Nucleation of superconductivity at a surface in a reversing magnetic field

The linearized Ginzburg–Landau operator H = −∂²/∂x² + (−i∂/∂y − A(x))² + V(x) acts in the continuum half-plane, with ∂ψ/∂x = 0 at x = 0. The field B = A′ is −2 for 0 < x < 1 and 1 for x > 1, and A(0) = 0. V is 0.5 for 0 < x < 1, and otherwise 0. Enclose E, the bottom of the spectrum.

Bounds are rounded outwards (lower ones down, upper ones up), and the least values of G and the parabolas' minima are rounded down. Gaps come from the printed numbers.

Here A = −2x and x − 3 in turn. For ψ = e^(iky)f(x), the potential for f is (A − k)² + V, with lowest level E(k).

From above, take f = 12 + x − x² on 0 < x < 4, and 0 elsewhere.
x | ∫f² | ∫f′² | ∫Af² | ∫A²f²
0 to 1 | 4441/30 | 1/3 | −4441/30 | 20668/105
1 to 4 | 2061/10 | 57 | −909/4 | 11628/35
The best k is ⟨A⟩ ≈ −1.0597, with energy 0.1619 + 1.4940 − 1.1230 + 0.2090 (the last from V), so E ≤ 0.742.

At k = −1.1, for any continuous F, expanding ∫(f′ + Ff)² ≥ 0 bounds E(k) by the least of G = F′ − F² + (A + 1.1)² + V.
x | F | G | least
0 to 0.25 | −0.32x | 1.39 − 4.4x + 3.8976x² | 0.533
0.25 to 0.5 | −0.09 + 0.04x | 1.7419 − 4.3928x + 3.9984x² | 0.545
0.5 to 0.75 | −0.09 + 0.04x | 1.7419 − 4.3928x + 3.9984x² | 0.535
0.75 to 1 | 0.03 − 0.12x | 1.5891 − 4.3928x + 3.9856x² | 0.536
1 to 1.25 | −0.21 + 0.12x | 3.6859 − 3.7496x + 0.9856x² | 0.538
1.25 to 1.5 | −0.56 + 0.4x | 3.6964 − 3.352x + 0.84x² | 0.558
1.5 to 1.75 | −0.8 + 0.56x | 3.53 − 2.904x + 0.6864x² | 0.550
1.75 to 2 | −0.94 + 0.64x | 3.3664 − 2.5968x + 0.5904x² | 0.534
2 to 2.25 | −1.02 + 0.68x | 3.2496 − 2.4128x + 0.5376x² | 0.542
2.25 to 2.5 | −1.02 + 0.68x | 3.2496 − 2.4128x + 0.5376x² | 0.542
2.5 to 2.75 | −0.92 + 0.64x | 3.4036 − 2.6224x + 0.5904x² | 0.537
2.75 to 3 | −0.59 + 0.52x | 3.7819 − 3.1864x + 0.7296x² | 0.536
above 3 | −2.03 + x | 0.4891 + 0.26x | 1.269
The boundary term has the right sign, as F(0) = 0 ≥ 0, so E(−1.1) ≥ 0.533, against an uncertified estimate of 0.690.

Outside −4.5 ≤ k ≤ 2.5, |A − k| ≥ 2.5 for 0 ≤ x ≤ 1. Any zero of A − k then has 2.5 magnetic lengths of uniform field on each side. Cut out with Neumann ends, that oscillator starts above 0.98|B|, and the potential is higher everywhere else, so E(k) ≥ 0.98. In between, E(k) − k² is a minimum of functions linear in k, so it's concave and lies above its chords. Fine step potentials bound E(k) at each node:
k | E(k) ≥ | parabola below E back to the last node (rounded) | its minimum
−4.5 | 10.328 | – | –
−1.7 | 0.949 | k² + 2.8504k + 2.9046 | 0.949 at −1.7
−1.2 | 0.696 | k² + 2.3940k + 2.1288 | 0.696 at −1.2
−1 | 0.695 | k² + 2.1950k + 1.8900 | 0.685 at −1.10
−0.6 | 0.813 | k² + 1.8950k + 1.5900 | 0.692 at −0.95
0 | 0.980 | k² + 0.8783k + 0.9800 | 0.787 at −0.44
0.6 | 0.999 | k² − 0.5683k + 0.9800 | 0.899 at 0.28
1.2 | 0.999 | k² − 1.8000k + 1.7190 | 0.909 at 0.90
1.8 | 0.999 | k² − 3.0000k + 3.1590 | 0.909 at 1.50
2.5 | 0.999 | k² − 4.3000k + 5.4990 | 0.876 at 2.15
The weakest stretch, −1.2 to −1, gives E ≥ 0.685.

Finite elements at k = −1.096 give E ≤ 0.68972. Adding nodes where the bound is weakest, with each E(k) bounded to five places:
nodes | weakest k | lower | gap/max abs(B) | seconds
2 | −0.33 | −7.1 | 3.9 | 0.5
4 | −1.21 | −0.5 | 0.59 | 0.9
7 | 1.85 | 0.57 | 0.060 | 1
11 | −1.08 | 0.68917 | 2.8e-4 | 2
13 | −1.09 | 0.68960 | 6.0e-5 | 2
With 13 nodes, the parabolas stay above the unrounded upper bound outside [−1.12, −1.08], so any minimizing k lies there.

At k = −1.096, ⟨x⟩ ≈ 1.40, ⟨(A − k)²⟩ ≈ 0.337 and E″ ≈ 1.3, and the regions hold 0.3455 and 0.6545 of the state (uncertified). The band dips at least 0.310 below the bulk Landau level 1.